Critical couplings of the well r²/(1 + r²)³ in two dimensions, from Birman–Schwinger traces

In the continuum in two dimensions, H = −∇² − g v(r) (ħ = 1, mass ½), with v(r) = r²/(1 + r²)³. Bound states with |m| = 1 appear at couplings g₁ < g₂ < …. Bound the first two from the sums Tₙ = Σⱼ gⱼ⁻ⁿ, then repeat for |m| = 2 and for |m| = 3.

Bounds are rounded outwards (lower ones down, upper ones up). Percentages come from the printed numbers.

At zero energy the radial function is r f, with f″ + 3f′/r = −g v f and f(0) = 1. It decays when the Jost function D(g) = f(∞) vanishes. Expanding f = Σ(−g)ⁿfₙ gives f₀ = 1 and fₙ₊₁(r) = ∫₀^r s v(s) [1 − (s/r)²] fₙ(s) ds/2, and these nested integrals were enclosed with piecewise Taylor polynomials in 1.2 s. With D = Σ(−g)ⁿdₙ:

d₁ = ∫ r v dr/2 = 1/8 = 0.125
d₂ ≈ 0.005208333, d₃ ≈ 0.0001085069, d₄ ≈ 1.356337×10⁻⁶, d₅ ≈ 1.130281×10⁻⁸, d₆ ≈ 6.727861×10⁻¹¹

Decimals are shown rounded, and later steps use unrounded values. D is the determinant Π(1 − g/gⱼ) of a positive kernel, so T₁ = d₁, T₂ = d₁T₁ − 2d₂, and so on by Newton's identities:

T₂ ≈ 0.015625000 − 0.010416667 ≈ 0.005208333
T₃ ≈ 0.0006510417 − 0.0006510417 + 0.0003255208 ≈ 0.0003255208
T₄ ≈ 0.000040690104 − 0.000027126736 + 0.000013563368 − 5.425347×10⁻⁶ ≈ 0.00002170139
T₅ ≈ 1.469365×10⁻⁶, T₆ ≈ 9.990874×10⁻⁸

Positivity means Tₙ^(−1/n) < g₁ < Tₙ₋₁/Tₙ. By Bonferroni's inequalities, the first zero of D cut off at order n is a lower bound for odd n and an upper one for even n. A validated node count gives 14.68197 < g₁ < 14.68198, and brackets give each printed bound's relative error, from the middle of that interval.

n | Tₙ^(−1/n) | Tₙ₋₁/Tₙ | zero at order n
1 | 8.0 (46%) | none | 8.0 (46%)
2 | 13.85 (5.7%) | 24.1 (64%) | none
3 | 14.53 (1.0%) | 16.1 (9.7%) | 13.3 (9.4%)
4 | 14.651 (0.21%) | 15.01 (2.2%) | 14.98 (2.0%)
5 | 14.6748 (0.049%) | 14.770 (0.60%) | 14.659 (0.16%)
6 | 14.6802 (0.012%) | 14.708 (0.18%) | 14.6836 (0.011%)

Four traces also define a 2×2 Ritz problem, (T₁ − gT₂)(T₃ − gT₄) = (T₂ − gT₃)², or g² − 144.0000g + 1920.000 = 0. Its roots G₁ ≈ 14.86857 and G₂ ≈ 129.13 give g₁ ≤ 14.87, 1.7 times closer than T₃/T₄, and g₂ ≤ 129.2. Taking G₂⁻⁴ ≈ 3.60×10⁻⁹ out of T₄ raises that trace's bound from 14.65136 to g₁ ≥ 14.65197, which removes 2.0% of its error. Taking G₁⁻² ≈ 0.0045234 out of T₂ gives g₂ ≥ 38.2, which is 22% below the node count's g₂ ≈ 49.218.

For |m| = 2, the kernel is [1 − (s/r)⁴]/4:
d₁ = ∫ r v dr/4 = 1/16 = 0.0625
d₂ ≈ 0.001585451, d₃ ≈ 0.00002249195, d₄ ≈ 2.057274×10⁻⁷
T₂ ≈ 0.0039062500 − 0.0031709021 ≈ 0.0007353479
T₃ ≈ 0.000045959244 − 0.000099090691 + 0.000067475853 ≈ 0.00001434441
T₄ ≈ 8.9652540×10⁻⁷ − 1.16585810×10⁻⁶ + 1.40574694×10⁻⁶ − 8.2290966×10⁻⁷ ≈ 3.135046×10⁻⁷
Then g² − 365.1528g + 14362.00 = 0, so 42.26 ≤ g₁ ≤ 44.9 and, from T₃, 67.5 ≤ g₂ ≤ 321.

For |m| = 3, the kernel is [1 − (s/r)⁶]/6:
d₁ = ∫ r v dr/6 = 1/24 ≈ 0.04166667
d₂ ≈ 0.0007556472, d₃ ≈ 8.066904×10⁻⁶, d₄ ≈ 5.771912×10⁻⁸
T₂ ≈ 0.0017361111 − 0.0015112945 ≈ 0.0002248166
T₃ ≈ 9.367359×10⁻⁶ − 0.00003148530 + 0.00002420071 ≈ 2.082769×10⁻⁶
T₄ ≈ 8.6782034×10⁻⁸ − 1.69882060×10⁻⁷ + 3.36120993×10⁻⁷ − 2.30876468×10⁻⁷ ≈ 2.214450×10⁻⁸
Then g² − 709.4902g + 56577.82 = 0, so 81.9 ≤ g₁ ≤ 91.6 and, from T₃, 108 ≤ g₂ ≤ 618.

In these two cases node counts give g₁ ≈ 42.788 and 84.366, and g₂ ≈ 92.930 and 150.10, so g₂/g₁ goes from 3.35 to 2.17 and 1.78. Bargmann's 1/T₁ now falls short of g₁ by 63% and 72%, and T₂^(−1/2) by 14% and 21%. These intervals don't order the second |m| = 1 level and the first |m| = 3 level, which the node count puts at g ≈ 49.218 and 84.366.

Where the rounded working above lands on a short decimal, the bound is taken one unit further out, to allow for the digits not shown.